11 + 5 unequal charges on the sphere S² with the Coulomb repulsion 1/r

16 classical particles lie on the unit sphere in ℝ³: 11 of kind A with charge q = 1 and 5 of kind B with charge q = 6. A pair at chord distance r has the energy qq′ times 1/r. Enclose the lowest total energy E₀.

Bounds are rounded outwards (lower ones down, upper ones up). Unless stated otherwise, gaps come from the printed bounds, and shares of the gap are rounded so that they add up.

With t = x·y = 1 − r²/2, two unit charges have f(t) = 1/(2 − 2t)^(1/2). The zonal polynomials of S² are P₁ = t, P₂ = (3t² − 1)/2, P₃ = (5t³ − 3t)/2, P₄ = (35t⁴ − 30t² + 3)/8, … By the addition theorem, Σ_ij z_i z_j P_k(t_ij) ≥ 0 for any weights z.

First take z = q. Then any h = Σ c_k P_k ≤ f with c₁, c₂, … ≥ 0 gives E₀ ≥ [1681c₀ − 191h(1)]/2, as Σq = 41 and Σq² = 191. That is the Delsarte–Yudin problem for M = 1681/191 ≈ 8.801 equal particles. If their low multipoles vanished, a particle's partners would have Σ t^j = M⟨t^j⟩ − 1, with the uniform average ⟨t^j⟩, that is −1, 1.9337, −1, 0.7602, … The best h of degree m touches f at the nodes t of their Gauss or Radau rule, with weights w, and proves 95.5 Σ w f. The table uses the unrounded t and w.
m | t (w) | f(t) | lower bound
1 | −0.128 (7.8) | 0.6657 | 495.9
2 | −1 (1.82), 0.137 (5.98) | 0.5000, 0.7613 | 521.7
3 | −0.696 (3.26), 0.279 (4.54) | 0.5430, 0.8330 | 530.2

A single h touches f at the same t for all pairs, whatever their charges. Instead give pairs of the kinds a and b their own h_ab = c_ab + Σ G_k[a, b] P_k ≤ f. If the matrices G_k are positive semidefinite, each multipole term T_k = ½ Σ_ij q_i q_j G_k[a_i, a_j] P_k(t_ij) is nonnegative, and E is a constant plus Σ_pairs qq′(f − h_ab) + Σ T_k. A certificate of degree 4, checked in interval arithmetic, is
h_AA = 0.85059 + 0.6403 P₁ + 0.4444 P₂ + 0.2965 P₃ + 0.1418 P₄
h_AB = 0.82936 + 0.5203 P₁ + 0.2758 P₂ + 0.114 P₃ + 0.0254 P₄
h_BB = 0.79088 + 0.4229 P₁ + 0.1712 P₂ + 0.0439 P₃ + 0.0046 P₄
The G_k pass an exact positivity test, with determinants 7.1×10⁻⁵, 1.6×10⁻⁵, 2.0×10⁻⁵, 7.1×10⁻⁶. The constant is qq′c_ab for each pair, less ½q² Σ_k G_k[a, a] for each particle:
E₀ ≥ 55 × 0.85059 + 330 × 0.82936 + 360 × 0.79088 − 5.5 × 1.523 − 90 × 0.6426 = 538.97755.

Semidefinite programs give the best certificates. The middle columns are the dual optimum's nearest shell with at least 0.05 partners, as t (partners), and are uncertified.
degree | A around A | A around B | B around B | lower bound | seconds
1 | 0.063 (10) | −0.066 (11) | −0.213 (4) | 497.2 | 0.07
2 | 0.412 (8.83) | 0.227 (7.73) | −0.01 (3.33) | 524.6 | 0.1
4 | 0.733 (4.56) | 0.421 (5.47) | 0.051 (2.93) | 539.01 | 0.2
5 | 0.769 (3.27) | 0.45 (5.71) | 0.031 (2.83) | 540.15 | 0.2
6 | 0.785 (2.26) | 0.483 (5.8) | 0.048 (2.29) | 541.074 | 0.2
10 | 0.789 (1.75) | 0.51 (5.6) | 0.075 (1.73) | 541.630 | 0.4
18 | 0.789 (1.73) | 0.511 (5.6) | 0.069 (1.77) | 541.632 | 0.6

The best of 800 numerical descents (point group Cs) has its nearest pairs in these ranges (up to four in a row).
pairs | t (partners) | energy of all such pairs
A around A | 0.84 to 0.77 (2), 0.57 (0.36), 0.44 (0.18), 0.34 to 0.3 (1.09) | 47.2953
A around B | 0.55 to 0.45 (4.8), 0.31 (0.4), 0.07 to 0.02 (0.8), −0.07 to −0.14 (1.2) | 257.9182
B around B | 0.12 to 0.09 (2), −0.45 to −0.5 (1.6), −0.92 (0.4) | 236.7240
So 541.632 ≤ E₀ ≤ 541.938. Relative to the correlation energy (the 203.1 saved over random positions), the gap is 5.8% with a single h of degree 3, and with matrices 22% at degree 1, 8.5% at 2, 1.4% at 4, 0.88% at 5, 0.43% at 6, 0.15% at 10 and 0.15% at 18.

From unrounded values, the last gap comes from f − h on AB pairs (22%), T₁ (21%), f − h on AA pairs (19%), T₂ (12%) and other terms, each no larger (26% in all). In the degree-18 certificate, the top eigenvectors of G₁, G₂, …, times the charges, weight a B 4.62, 3.36, 2, 0.7, −0.43, −1.24, −1.52, −0.97 times as much as an A, against the charge ratio 6.